Choosing N-representability conditions beyond P, Q and G: one C–N π bond and two N–H σ bonds of diaminocarbene with the three bonds at N3 each 24° out of plane

Diaminocarbene (CH₄N₂, SMILES N[C]N, with its heavy atoms numbered from the left), with the three bonds at N3 each 24° out of plane. Bond lengths in Å: N1–C 1.33; N1–H4, N3–H6 1.02. We keep 6 electrons in 6 atom-centred combinations of RHF/6-31G* orbitals, and freeze the other 18. They are 1 = sp(N1→H4), 2 = s(H4), 3 = sp(N3→H6), 4 = s(H6), 5 = p(N1), 6 = p(C).

H = Σ h_pq E_pq + ½ Σ (pq|rs)(E_pq E_rs − δ_qr E_ps), where E_pq = a_p†a_q + b_p†b_q, and a and b annihilate up and down electrons. Our bounds are for this finite model, defined by these rounded integrals, with h_pq = h_qp, (pq|rs) = (qp|rs) = (rs|pq) and all others zero. Repulsion integrals under 2 were replaced by their mean field. All energies are in millihartree.
h11 = −2934, h22 = −2142, h33 = −2140, h44 = −1870, h55 = −2573, h66 = −1675, h12 = −454, h13 = 7, h14 = −7, h15 = −6, h16 = 2, h23 = −7, h24 = −40, h25 = −4, h26 = −2, h34 = −468, h35 = 9, h36 = −71, h45 = −14, h46 = −11, h56 = −116
(11|11) = 948, (11|22) = 526, (11|33) = 238, (11|44) = 235, (11|55) = 689, (11|66) = 319, (22|22) = 787, (22|33) = 220, (22|44) = 245, (22|55) = 399, (22|66) = 234, (33|33) = 924, (33|44) = 518, (33|55) = 234, (33|66) = 367, (44|44) = 799, (44|55) = 223, (44|66) = 264, (55|55) = 680, (55|66) = 335, (66|66) = 599
(12|12) = 17, (15|15) = 69, (25|25) = 6, (34|34) = 17, (36|36) = 7, (56|56) = 6
(11|23) = 3, (11|24) = −4, (11|34) = 3, (11|35) = 4, (11|46) = 2, (11|56) = −14, (22|12) = 32, (22|23) = 8, (22|24) = −11, (22|34) = 3, (22|56) = −2, (33|12) = 2, (33|13) = −3, (33|14) = 2, (33|16) = 2, (33|24) = −4, (33|26) = −2, (33|35) = 2, (33|36) = −4, (33|46) = −2, (33|56) = −14, (44|12) = 4, (44|14) = 5, (44|15) = 6, (44|24) = −10, (44|25) = 4, (44|34) = 36, (44|46) = −7, (44|56) = −3, (55|12) = −11, (55|34) = 2, (55|35) = 3, (55|45) = −2, (55|46) = 2, (55|56) = −5, (66|12) = −6, (66|14) = −2, (66|23) = −3, (66|24) = 3, (66|34) = −5, (66|36) = −2, (66|56) = −8
(15|16) = −5, (15|25) = 5, (35|36) = −2

How cheaply can we bound the energy E of the lowest singlet to within 0.1? The variational 2-RDM (two-electron reduced density matrix) lower bound, or bootstrap, is a semidefinite program. Its unknowns are the one- and two-body moments (expectation values), and it minimizes ⟨H⟩ under conditions that the true state meets. The moments that it finds, the minimizer, need not be those of any state. They can be taken real, and averaged over spin rotations. We start with the sum rules ⟨N⟩ = 6, ⟨E_pq N⟩ = 6⟨E_pq⟩ and ⟨S²⟩ = 0, and with ⟨O†O⟩ ≥ 0 for every O that removes two electrons (the P condition), adds two (Q) or moves one (G). At each step we try further conditions, going on to larger ones, up to a limit, if none gains much. We shortlist them by their results, and from that list keep the cheapest that meets the target, or else the cheapest that gains at least three quarters as much as the best.

For orbital 1, say, α1 = a1†a1, β1 = b1†b1, α1′ = 1 − α1, n1 = E11, m1 = 2 − n1, q1 = n1 − 1, S1 is its spin, and z1, s1 and d1 project on zero, single and double occupation. A configuration lists the number of electrons in each orbital. The upper bound comes from a trial state, here the lowest singlet eigenvector, at −10213.860. Its main configurations, with their weights rounded down, are 111120 21.4%, 112020 11.9%, 201120 11.6%, 111111 9.6%, 201111 6.7%, 202020 6.2%. Numbers are computed in floating point unless they are called proved. Proved bounds are rounded outwards. Unproved energies and gains can be off by 1 in their last digit, as we round them so that they add up. Working uses the printed numbers, an expectation value given without working uses the unrounded moments, and a 0 may be a small number rounded.

Step 1. P, Q and G give −10215.451, which leaves a gap of 1.591. We show a few of the moments, rounded, in units of 10⁻⁵. We mostly pick ones that differ a lot from the trial state's, or that a test below depends on.
moment | meaning | trial state | minimizer
q2n6 | excess electrons in s(H4) times electrons in p(C) | −9778 | −9505
S1·S2 | spin correlation of sp(N1→H4) and s(H4) | −41696 | −41869
S1·S5 | spin correlation of sp(N1→H4) and p(N1) | 710 | 961
S1·S6 | spin correlation of sp(N1→H4) and p(C) | −752 | −944
S3·S5 | spin correlation of sp(N3→H6) and p(N1) | −161 | −361
S4·S5 | spin correlation of s(H6) and p(N1) | 24 | 219
E42 | an electron from s(H4) to s(H6) | 4910 | 5216
Against the trial state, the minimizer changes the terms of H that move no electrons by −1.65. Among the others, it saves most on moving an electron from s(H4) to s(H6) (−0.36), then a pair from p(N1) to sp(N1→H4) (−0.33), then an electron from sp(N3→H6) to p(C) (−0.27).

Erdahl's T1 condition is ⟨O†O + OO†⟩ ≥ 0 for any sum O of products of three annihilators. The three-body terms cancel. T2 is like T1, but for products of a creator followed by two annihilators. The negative eigenvalues of the whole T1 matrix, over spin orbitals, add up to −5323 in those units, with most weight on products of the orbitals 125 (12%), 346 (10%), 156 (6%) and 356 (5%). Those of T2 add up to −23742, led by 6†12 (4%), 5†34 (3%), 6†56 (3%) and 2†56 (3%).

To find the numbered tests, we scan thousands of simple inequalities at the minimizer, and pick a few that it breaks, favouring short ones with a large estimated gain. For contrast, we sometimes add one that it meets.

(1) This tests the amplitude for moving an electron from sp(N1→H4) to s(H6) with the T1 operators u = a1a2b5, v = a1b1a6 and w = a2a4b5, writing (u,v) for ⟨u†v + vu†⟩.
(u,u) = ⟨α1α2β5 + α1′α2′β5′⟩ = ⟨¼ + ¼ q1 + ¼ q2 + ¼ q1q2 − ¼ q1m5 − ¼ q2m5 + ⅓ S1·S2 − ⅓ S1·S5 − ⅓ S2·S5⟩ = −20, which is already impossible
(v,v) = ⟨α1β1α6 + α1′β1′α6′⟩ = ⟨½ − ½ q1 − ½ s1 + ½ q1n6⟩ = 16225
(w,w) = ⟨α2α4β5 + α2′α4′β5′⟩ = ⟨¼ + ¼ q2 + ¼ q4 + ¼ q2q4 − ¼ q2m5 − ¼ q4m5 + ⅓ S2·S4 − ⅓ S2·S5 − ⅓ S4·S5⟩ = 19564
(u,v) = ⟨−a6†b1†b5a2⟩ = ⟨−⅙ E12E65 − ⅓ E62E15⟩ = −541
(u,w) = ⟨−a4†a1α2 + a4†a1β5′⟩ = ⟨−⅙ E41 − ⅙ E41q2 + ⅓ E41m5 + ⅙ E21E42 − ⅙ E45E51⟩ = 780
(v,w) = 0
For O = 20u + v − w, (O,O) = 400(−20) + 16225 + 19564 + 40(−541) − 40(780) − 2(0) = −25051, which is impossible. The trial state gives 13094.

(2) This tests the amplitude for moving an electron from sp(N1→H4) to s(H6) with the T2 operators u = b6†a1a2 and v = b6†a2a4.
(u,u) = ⟨α1α2β6′ + α1′α2′β6⟩ = ⟨¼ + ¼ q1 + ¼ q2 + ¼ q1q2 − ¼ q1n6 − ¼ q2n6 + ⅓ S1·S2 + ⅓ S1·S6 + ⅓ S2·S6⟩ = 25000 + ¼(21463) + ¼(−21439) + ¼(−43846) − ¼(9861) − ¼(−9505) + ⅓(−41869) + ⅓(−944) + ⅓(896) ≈ −16.8, which is already impossible
(v,v) = ⟨α2α4β6′ + α2′α4′β6⟩ = ⟨¼ + ¼ q2 + ¼ q4 + ¼ q2q4 − ¼ q2n6 − ¼ q4n6 + ⅓ S2·S4 + ⅓ S2·S6 + ⅓ S4·S6⟩ = 25000 + ¼(−21439) + ¼(−18784) + ¼(3287) − ¼(−9505) − ¼(−5936) + ⅓(−321) + ⅓(896) + ⅓(−583) ≈ 19624
(u,v) = ⟨−a4†a1α2 + a4†a1β6⟩ = ⟨−⅙ E41 − ⅙ E41q2 + ⅓ E41n6 + ⅙ E21E42 + ⅙ E61E46⟩ = −⅙(1122) − ⅙(−2264) + ⅓(−517) + ⅙(5016) + ⅙(−117) = 834.5
For O = 20u − v, (O,O) = 400(−16.8) + 19624 − 40(834.5) = −20476, which is impossible. The trial state gives 8295.

(3) X = n6 − m5, the electrons in p(N1) and p(C) less 2, takes integer values, so X² ≥ X.
⟨X⟩ = ⟨n6 − m5⟩ = 35039 − 33935 = 1104
⟨X²⟩ = ⟨m5 + n6 + 2 z5 + 2 d6 − 2 m5n6⟩ = 33935 + 35039 + 2(1021) + 2(1115) − 2(36060) = 1126
⟨½X(X − 1)⟩ = ½(1126) − ½(1104) = 11, so it holds. The trial state gives 54.

Braces limit O to some orbitals. Three sets in braces give the orbitals for each of O's three factors. Doublet or quartet limits O to that spin. We can ask that a few orbitals have a positive reduced density matrix, with only the electron numbers and spins that the other orbitals can complete. Its higher moments are new unknowns, shared with any other condition on those orbitals.
A condition's cost is its number of Lagrange multipliers: one for an equation or inequality, and r(r + 1)/2 for each spin block with r rows, which makes 2034 for P, Q and G. Its least eigenvalue is that of its matrix at the current minimizer, in the moments' units, with a row for each distinct product of operators. Its gain is the rise in the bound when we add it and solve again. A density matrix has a row for each allowed state. Higher moments are chosen to make the least eigenvalue as large as possible, even where kept conditions share them.
To search for good orbitals for a type of condition, we estimate the gains of many choices, solve with up to three of the most promising, and list the best. Other candidates may just take the orbitals of a numbered test. In all we solve with 16 conditions, and list 8.
condition | cost | least eigenvalue | gain
(2) with any coefficients | 3 | −53 | 0.138
(1) with any coefficients | 6 | −69 | 0.206
density matrix of {1,5,6} | 105 | −3.9 | 0.186
T1 on {1,2}{1,4}{5,6} | 126 | −154 | 0.620
T1 on {1,2,5,6} | 220 | −142 | 0.613
quartet T2 on {1,2,5,6} | 300 | −133 | 0.432
density matrices of {1,5,6}, {2,5,6} and {3,5,6} | 315 | −4.9 | 0.511
T2 on {1,2,6} | 423 | −46 | 0.044
We keep T1 on {1,2}{1,4}{5,6}, and the gap falls to 0.971.

Step 2.
moment | meaning | trial state | minimizer
m5n6 | holes in p(N1) times electrons in p(C) | 35846 | 35965
S2·S3 | spin correlation of s(H4) and sp(N3→H6) | 60 | 305
S2·S4 | spin correlation of s(H4) and s(H6) | −146 | −420
E63 | an electron from sp(N3→H6) to p(C) | 9915 | 10093
E15² | a pair from p(N1) to sp(N1→H4) | −721 | −1157

The negative eigenvalues of T1 add up to −4569, led by 356 (7%), 124 (6%), 346 (6%) and 456 (5%). Those of T2 add up to −22627, led by 4†34 (3%), 3†34 (3%), 6†56 (3%) and 4†56 (2%).

(4) This tests the amplitude for moving an electron from sp(N3→H6) to p(C) with the T1 operators u = a5b5a6, v = a3a5b5 and w = a1b1a6.
(u,u) = ⟨α5β5α6 + α5′β5′α6′⟩ = ⟨½ n6 + z5 − ½ m5n6⟩ = 493
(v,v) = ⟨α3α5β5 + α3′α5′β5′⟩ = ⟨½ + ½ q3 − ½ m5 + z5 − ½ q3m5⟩ = 40659
(w,w) = ⟨α1β1α6 + α1′β1′α6′⟩ = ⟨½ − ½ q1 − ½ s1 + ½ q1n6⟩ = 16232
(u,v) = ⟨a6†a3 − a6†a3α5′ − a6†a3β5′⟩ = ⟨½ E63 − ½ E63m5⟩ = 4470
(u,w) = ⟨a1†b1†b5a5⟩ = ⟨½ E15²⟩ = −578
(v,w) = 0
For O = 19u − 2v + w, (O,O) = 361(493) + 4(40659) + 16232 − 76(4470) + 38(−578) − 4(0) = −4843, which is impossible. The trial state gives 9696.

We solve with 15 conditions, and list 7.
condition | cost | least eigenvalue | gain
(4) with any coefficients | 6 | −19 | 0.033
T1 on {1,5}{1,5}{3,6} | 39 | −21 | 0.043
quartet T2 on {3,5,6} | 45 | −17 | 0.003
density matrix of {3,5,6} | 105 | −2.7 | 0.127
T1 on {1,2,4,5} | 220 | −37 | 0.182
density matrices of all pairs | 225 | 0.22 | 0.000
T2 on {3,5,6} | 423 | −17 | 0.003
We keep T1 on {1,2,4,5}, and the gap falls to 0.789.

Step 3. The unit is now 10⁻⁴.
moment | meaning | trial state | minimizer
m5n6 | holes in p(N1) times electrons in p(C) | 3585 | 3596
S2·S3 | spin correlation of s(H4) and sp(N3→H6) | 6 | 29
S2·S4 | spin correlation of s(H4) and s(H6) | −15 | −41
E42 | an electron from s(H4) to s(H6) | 491 | 517
E63n6 | an electron from sp(N3→H6) to p(C), times electrons in p(C) | 171 | 148

The negative eigenvalues of T1 add up to −417, led by 356 (7%), 346 (6%), 124 (6%) and 123 (5%). Those of T2 add up to −2041, led by 4†34 (3%), 6†56 (3%), 3†34 (3%) and 1†56 (2%).

(5) An odd number of electrons in sp(N1→H4), s(H4) and s(H6) leaves a net spin. With Y = q1 + q2 + q4 and T = S1 + S2 + S4, Y + 2Tz is odd, so its square is at least 1, and averaging over rotations gives 3Y² + 4T² ≥ 3.
⟨Y²⟩ = ⟨3 − s1 − s2 − s4 + 2 q1q2 + 2 q1q4 + 2 q2q4⟩ = 30000 − 5585 − 5585 − 5706 + 2(−4399) + 2(−345) + 2(331) = 4298
⟨T²⟩ = ⟨¾ s1 + ¾ s2 + ¾ s4 + 2 S1·S2 + 2 S1·S4 + 2 S2·S4⟩ = ¾(5585) + ¾(5585) + ¾(5706) + 2(−4174) + 2(28) + 2(−41) = 4283
⟨3Y² + 4T² − 3⟩ = 3(4298) + 4(4283) − 30000 = 26, so it holds. The trial state gives 50.

(6) This tests the amplitude for moving an electron from sp(N3→H6) to p(C) with the T1 operators u = a5a6b6, v = b3a5a6, w = a5b5a6 and x = a3b3a5.
(u,u) = ⟨α5α6β6 + α5′α6′β6′⟩ = ⟨½ m5 + d6 − ½ m5n6⟩ = 7.8
(v,v) = ⟨β3α5α6 + β3′α5′α6′⟩ = ⟨¼ m5 + ¼ n6 − ¼ q3m5 + ¼ q3n6 − ¼ m5n6 − ⅓ S3·S5 − ⅓ S3·S6 + ⅓ S5·S6⟩ = 36.4
(w,w) = ⟨α5β5α6 + α5′β5′α6′⟩ = ⟨½ n6 + z5 − ½ m5n6⟩ = 49.2
(x,x) = ⟨α3β3α5 + α3′β3′α5′⟩ = ⟨½ + ½ q3 − ½ s3 − ½ q3m5⟩ = 2779.1
(u,v) = ⟨−b6†b3α5′ + b6†b3α6⟩ = ⟨½ E63n6 − ⅓ E63m5 + ⅙ E65E53⟩ = −8.6
(u,w) = ⟨b6†b5α5′ − b6†b5α6⟩ = ⟨−½ E65n6 + ½ E65m5⟩ = −18.6
(u,x) = ⟨a6†b6†b3a3⟩ = ⟨½ E63²⟩ = −30
(v,w) = ⟨b3†b5α5′ − b3†b5α6⟩ = ⟨½ E35m5 − ⅓ E35n6 − ⅙ E65E36⟩ = −1.2
(v,x) = ⟨a6†a3β3 − a6†a3α5′⟩ = ⟨½ E63 − ½ E63m3 − ⅙ E63m5 − ⅙ E65E53⟩ = 303.7
(w,x) = ⟨−a6†b5†b3a3⟩ = ⟨−½ E53E63⟩ = −13.1
For O = 12u + 10v + 4w − x, (O,O) = 144(7.8) + 100(36.4) + 16(49.2) + 2779.1 + 240(−8.6) + 96(−18.6) − 24(−30) + 80(−1.2) − 20(303.7) − 8(−13.1) ≈ −865, which is impossible. The trial state gives 740.

We solve with 23 conditions, and list 10.
condition | cost | least eigenvalue | gain
(6) with any coefficients | 10 | −3.3 | 0.009
T1 on {3,5,6} | 37 | −4.8 | 0.019
quartet T2 on {3,5,6} | 45 | −3.7 | 0.009
density matrix of {3,5,6} | 105 | −0.38 | 0.065
density matrix of {1,2,4} | 105 | −0.16 | 0.013
density matrices of {1,2,3}, {3,4,5}, {3,5,6} and {4,5,6} | 420 | −0.67 | 0.088
T2 on {3,5,6} | 423 | −3.7 | 0.009
density matrix of {1,3,5,6} | 860 | −0.24 | 0.414
T1 on {1,2,3,5,6} | 875 | −13 | 0.372
T2 on {3,5,6}†{2,3,4}{3,4,6} | 1074 | −8.7 | 0.085
We keep the density matrix of {1,3,5,6}, and the gap falls to 0.375.

Step 4.
moment | meaning | trial state | minimizer
S1·S4 | spin correlation of sp(N1→H4) and s(H6) | 6 | 29
S2·S3 | spin correlation of s(H4) and sp(N3→H6) | 6 | 28
S2·S4 | spin correlation of s(H4) and s(H6) | −15 | −40
E42 | an electron from s(H4) to s(H6) | 491 | 510
E63 | an electron from sp(N3→H6) to p(C) | 992 | 998
Against the trial state, the minimizer changes the terms of H that move no electrons by −0.51. Among the others, it saves most on moving an electron from s(H4) to s(H6) (−0.22), then an electron from sp(N3→H6) to p(C) (−0.09), then a pair from p(N1) to sp(N1→H4) (−0.07).

The negative eigenvalues of T1 add up to −206, led by 125 (8%), 346 (8%), 126 (7%) and 356 (6%). Those of T2 add up to −891, led by 4†34 (3%), 3†34 (3%), 3†12 (3%) and 2†12 (2%).

We solve with 13 conditions, and list 6.
condition | cost | least eigenvalue | gain
T1 on {1,2,3,5} | 220 | −2.8 | 0.014
density matrices of all pairs | 225 | −0.07 | 0.002
quartet T2 on {2,3,4,6} | 300 | −3.2 | 0.015
density matrices of {1,2,3}, {1,2,4}, {1,2,5} and {1,2,6} | 420 | −0.19 | 0.057
T2 on {1,2,3} | 423 | −1.1 | 0.001
density matrix of {1,2,3,5} | 860 | −0.17 | 0.180
We keep the density matrix of {1,2,3,5}, and the gap falls to 0.195.

Step 5. The unit is now 10⁻⁵.
moment | meaning | trial state | minimizer
S1·S4 | spin correlation of sp(N1→H4) and s(H6) | 58 | 135
S4·S5 | spin correlation of s(H6) and p(N1) | 24 | 101
E42 | an electron from s(H4) to s(H6) | 4910 | 5056
E32n6 | an electron from s(H4) to sp(N3→H6), times electrons in p(C) | 709 | 944
E62E36 | electrons from s(H4) to p(C) and from p(C) to sp(N3→H6) | −297 | −543

The negative eigenvalues of T1 add up to −1605, led by 256 (9%), 134 (9%), 234 (7%) and 124 (7%). Those of T2 add up to −5838, led by 2†34 (3%), 1†34 (3%), 3†12 (3%) and 4†12 (2%).

(7) This tests the amplitude for moving an electron from sp(N1→H4) to s(H4) with the T1 operators u = a2a5a6, v = a3a5a6 and w = a1a5a6.
(u,u) = ⟨α2α5α6 + α2′α5′α6′⟩ = ⟨¼ m5 + ¼ n6 − ¼ q2m5 + ¼ q2n6 − ¼ m5n6 + ⅓ S2·S5 + ⅓ S2·S6 + ⅓ S5·S6⟩ = 240
(v,v) = ⟨α3α5α6 + α3′α5′α6′⟩ = ⟨¼ m5 + ¼ n6 − ¼ q3m5 + ¼ q3n6 − ¼ m5n6 + ⅓ S3·S5 + ⅓ S3·S6 + ⅓ S5·S6⟩ = 22
(w,w) = ⟨α1α5α6 + α1′α5′α6′⟩ = ⟨¼ m5 + ¼ n6 − ¼ q1m5 + ¼ q1n6 − ¼ m5n6 + ⅓ S1·S5 + ⅓ S1·S6 + ⅓ S5·S6⟩ = 315
(u,v) = ⟨−a3†a2α5′ + a3†a2α6⟩ = ⟨−⅙ E32m5 + ⅙ E32n6 − ⅙ E35E52 − ⅙ E62E36⟩ = 61
(u,w) = ⟨−a2†a1α5′ + a2†a1α6⟩ = ⟨−⅙ E21m5 + ⅙ E21n6 − ⅙ E25E51 − ⅙ E61E26⟩ = 272
(v,w) = ⟨−a3†a1α5′ + a3†a1α6⟩ = ⟨−⅙ E31m5 + ⅙ E31n6 − ⅙ E35E51 − ⅙ E61E36⟩ = 14
For O = 4u − 4v − 3w, (O,O) = 16(240) + 16(22) + 9(315) − 32(61) − 24(272) + 24(14) = −1117, which is impossible. The trial state gives 488.

We solve with 15 conditions, and list 8.
condition | cost | least eigenvalue | gain
(7) with any coefficients | 6 | −28 | 0.019
T1 on {5}{6}{1,2,3} | 27 | −28 | 0.019
quartet T2 on {1,2,3,4} | 300 | −45 | 0.025
density matrices of {1,2,3}, {1,2,4}, {1,2,5} and {1,2,6} | 420 | −0.21 | 0.015
density matrices of {1,2,4}, {1,2,6}, {1,3,4} and {1,4,5} | 420 | −0.17 | 0.016
T2 on {1,2,3} | 423 | 28 | 0.000
density matrix of {1,2,3,4} | 860 | −2.1 | 0.104
T1 on {1,2,3,4,6} | 875 | −63 | 0.084
We keep the density matrix of {1,2,3,4}, and the gap falls to 0.091.

T2′ extends T2 by letting each of its two squares add its own single annihilators, on any of the same orbitals, to O.
These five additions cost 2926, and meet the target. Leaving out each addition in turn would lose 0.003, 0.000, 0.297, 0.155 and 0.104. So T1 on {1,2,4,5}, the costliest that the target can spare, could now be dropped, which would save 220 and leave a gap of 0.091. For comparison, P, Q and G would leave 0.212 with all of T1 at a cost of 2695, or 0.016 with all of T2′ at a cost of 30201.

For the conditions that we kept, the Lagrange multipliers write H as a constant plus terms with nonnegative expectation values (a sum-of-squares certificate, too long to print). Rounding them and the trial state, checking in exact arithmetic and rounding the result outwards proves −10213.952 ≤ E ≤ −10213.860.
Evaluating the certificate in the trial state shows where the remaining gap is, rounded so as to add up: 0.010 in P, 0.003 in Q, 0.052 in G, 0.002 in T1 on {1,2}{1,4}{5,6}, 0.001 in T1 on {1,2,4,5}, 0.008 in the density matrix of {1,3,5,6}, 0.004 in the density matrix of {1,2,3,5} and 0.011 in the density matrix of {1,2,3,4}.